Kambe's coupling scheme for a Heisenberg magnet on a graph of five sites and seven bonds

Site i has spin sᵢ and spin vector Sᵢ (ħ = 1). Find the lowest eigenvalue E₀, and the fields h at which the magnetization jumps when −hΣᵢ Sᵢᶻ is added, for
  (a) H = 3S₁·S₄ + 3S₁·S₅ + 3S₂·S₄ + 3S₂·S₅ + 3S₃·S₄ + 3S₃·S₅ + S₄·S₅, with all spins 1/2
  (b) H = 3S₁·S₄ + 3S₁·S₅ + 3S₂·S₄ + 3S₂·S₅ + 3S₃·S₄ + 3S₃·S₅ + S₄·S₅, with all spins 3/2
  (c) H = S₁·S₄ + S₁·S₅ + S₂·S₄ + S₂·S₅ + S₃·S₄ + S₃·S₅ − 2S₄·S₅, with all spins 1

(a) Let A = S₂ + S₃, B = S₁ + A, C = S₄ + S₅, S = B + C. Then
  H = S₄·S₅ + 3B·C = −(3/2)B² − C² + (3/2)S² − 3/4.
These squares commute, a group of spin p has the square p(p + 1), and only the triangle rule ties their spins. For each spin of each group, keep the least sum of the terms within it, with the spins of its two parts that reach it:
  For A, spin 0 gives 0; 1 gives 0
  For B, spin 1/2 from (1/2, 0) gives −9/8; 3/2 from (1/2, 1) gives −45/8
  For C, spin 0 gives 0; 1 gives −2
  For S, spin 1/2 from (3/2, 1) gives −45/8 − 2 + 9/8 = −13/2; 3/2 from (3/2, 1) gives −45/8 − 2 + 45/8 = −2; 5/2 from (3/2, 1) gives −45/8 − 2 + 105/8 = 11/2

So E₀ = −13/2 − 3/4 = −29/4, at total spin 1/2. Every square is at its own optimum. The slopes of the lower convex hull of the last line are the fields: the magnetization jumps to 3/2 at h = 9/2 and to 5/2 at h = 15/2.

(b) With the same groups,
  H = S₄·S₅ + 3B·C = −(3/2)B² − C² + (3/2)S² − 15/4.
The least partial sums are
  For A, spin 0 gives 0; 1 gives 0; 2 gives 0; 3 gives 0
  For B, spin 1/2 from (3/2, 1) gives −9/8; 3/2 from (3/2, 0) gives −45/8; 5/2 from (3/2, 1) gives −105/8; 7/2 from (3/2, 2) gives −189/8; 9/2 from (3/2, 3) gives −297/8
  For C, spin 0 gives 0; 1 gives −2; 2 gives −6; 3 gives −12
  For S, spin 1/2 from (7/2, 3) gives −189/8 − 12 + 9/8 = −69/2; 3/2 from (9/2, 3) gives −297/8 − 12 + 45/8 = −87/2; 5/2 from (9/2, 3) gives −297/8 − 12 + 105/8 = −36; 7/2 from (9/2, 3) gives −297/8 − 12 + 189/8 = −51/2; 9/2 from (9/2, 3) gives −297/8 − 12 + 297/8 = −12; 11/2 from (9/2, 3) gives −297/8 − 12 + 429/8 = 9/2; 13/2 from (9/2, 3) gives −297/8 − 12 + 585/8 = 24; 15/2 from (9/2, 3) gives −297/8 − 12 + 765/8 = 93/2

So E₀ = −87/2 − 15/4 = −189/4, at total spin 3/2. Minimizing each square separately would give −207/4, 9.5% too low. The magnetization jumps to 5/2 at h = 15/2, to 7/2 at h = 21/2, to 9/2 at h = 27/2, to 11/2 at h = 33/2, to 13/2 at h = 39/2 and to 15/2 at h = 45/2.

(c) With the same groups,
  H = −2S₄·S₅ + B·C = −(1/2)B² − (3/2)C² + (1/2)S² + 4.
The least partial sums are
  For A, spin 0 gives 0; 1 gives 0; 2 gives 0
  For B, spin 0 from (1, 1) gives 0; 1 from (1, 0) gives −1; 2 from (1, 1) gives −3; 3 from (1, 2) gives −6
  For C, spin 0 gives 0; 1 gives −3; 2 gives −9
  For S, spin 0 from (2, 2) gives −3 − 9 = −12; 1 from (3, 2) gives −6 − 9 + 1 = −14; 2 from (3, 2) gives −6 − 9 + 3 = −12; 3 from (3, 2) gives −6 − 9 + 6 = −9; 4 from (3, 2) gives −6 − 9 + 10 = −5; 5 from (3, 2) gives −6 − 9 + 15 = 0

So E₀ = −14 + 4 = −10, at total spin 1. Minimizing each square separately would give −11, 10% too low. The magnetization jumps to 2 at h = 2, to 3 at h = 3, to 4 at h = 4 and to 5 at h = 5.